Barta's bound for the XXZ model on an 11-site fragment of the square lattice

For 11 spins 1/2, H = Σ (SᵢˣSⱼˣ + SᵢʸSⱼʸ + 2 SᵢᶻSⱼᶻ) over 14 bonds: 1–2, 1–4, 2–3, 2–5, 3–6, 4–5, 4–8, 5–6, 5–9, 6–7, 6–10, 8–9, 9–10, 9–11. Bound the lowest energy E with total Sᶻ = 3/2, and the step from E to the lowest energy with Sᶻ = 5/2.

Bounds are rounded outwards (lower ones down, upper ones up) unless marked “about”, and the stars' minima are rounded down. Errors and the step's range come from the printed bounds.

Rotating the sublattice {2,4,6,9} by π about z (Marshall) makes every exchange element −1/2, so E ≥ min Hψ/ψ for any ψ > 0 on the 330 configurations with 4 spins down. If a counts antiparallel bonds, ψ = 1 has Hψ/ψ = 7 − 1.5a. As a is at most 14 and averages 14×2×4×7/(11×10) = 392/55, −14 ≤ E ≤ −3.690.

Take ψ = tᵃ with t = 1.46. Exchanging an antiparallel bond's spins adds −½t^(the change in a) to the diagonal energy. The worst configuration at each a:
a | configurations | down spins of the worst | Hψ/ψ
14 | 1 | {2,4,6,9} | −7 − ½(6t⁻³ + 4t⁻⁴ + 2t⁻⁵ + 2t⁻⁶) ≥ −8.659
11 | 6 | {3,4,6,9} | −4 − ½(t³ + 2t⁻¹ + 2t⁻² + 3t⁻³ + 3t⁻⁴) ≥ −7.523
10 | 19 | {1,5,6,9} | −3 − ½(2t + 2 + 4t⁻¹ + 2t⁻²) ≥ −7.299
9 | 38 | {2,5,6,9} | −2 − ½(t⁵ + t + 1 + 3t⁻¹ + 3t⁻²) ≥ −8.279
8 | 61 | {2,4,5,6} | −1 − ½(t⁶ + t + 1 + 4t⁻¹ + t⁻²) ≥ −8.678
7 | 88 | {3,4,5,6} | −½(t⁴ + t² + 5t) ≥ −6.988
6 | 68 | {4,5,6,7} | 1 − ½(t⁴ + t³ + 2t² + 2t) ≥ −6.420
5 | 34 | {1,2,3,8} | 2 − ½(t⁵ + t⁴ + t² + t + t⁻¹) ≥ −5.728
4 | 13 | {1,4,7,8} | 3 − ½(t⁵ + t⁴ + 2t³) ≥ −5.701
3 | 2 | {3,6,7,10} | 4 − ½(t⁶ + t⁴ + t³) ≥ −4.671
So E ≥ −8.678. Raising t worsens the row a = 8, and lowering it a = 14. Numerically, those values of a hold 2.0% and 77% of the true state's weight.

For comparison, a star of d bonds with Sᶻ = m has its lowest level at −Δ/4 − ½√((d+1)²/4 + (Δ² − 1)m²) if |m| ≤ (d − 1)/2, where Δ = 2 is the zz coupling. Its polarized states, at Δd/4, lie higher. H is the sum of the stars of 3 and 4 bonds around {2,4,6,9}, with the minima −0.5 − ½√(2² + 3×1²) and −0.5 − ½√(2.5² + 3×1.5²), so E ≥ −2×1.823 − 2×2.303 = −8.252.

The eigenvector certifies −7.92056 ≤ E ≤ −7.92055. Barta's and Rayleigh's bounds, each optimized, with parameters counted after symmetry and errors relative to that upper end:
  tᵃ (1 parameter): −8.662 (9.4%) and −7.557 (4.6%)
  a factor per bond and site (13 parameters): −7.986 (0.83%) and −7.834 (1.1%)
  + pairs at distance 2 (24 parameters): −7.957 (0.46%) and −7.891 (0.37%)
  + all pairs (30 parameters, 0.1 s): −7.955 (0.43%) and −7.899 (0.27%)
Rayleigh's best t is about 2.027, and at its unrounded value Barta's bound is about −43.3.

With 3 spins down, such functions give [−5.289, −5.192]. So by them alone the step lies between −5.289 + 7.899 = 2.61 and −5.192 + 7.955 = 2.763. That sector's eigenvector certifies [−5.20336, −5.20335], and the two eigenvectors narrow the difference to [2.71719, 2.71721].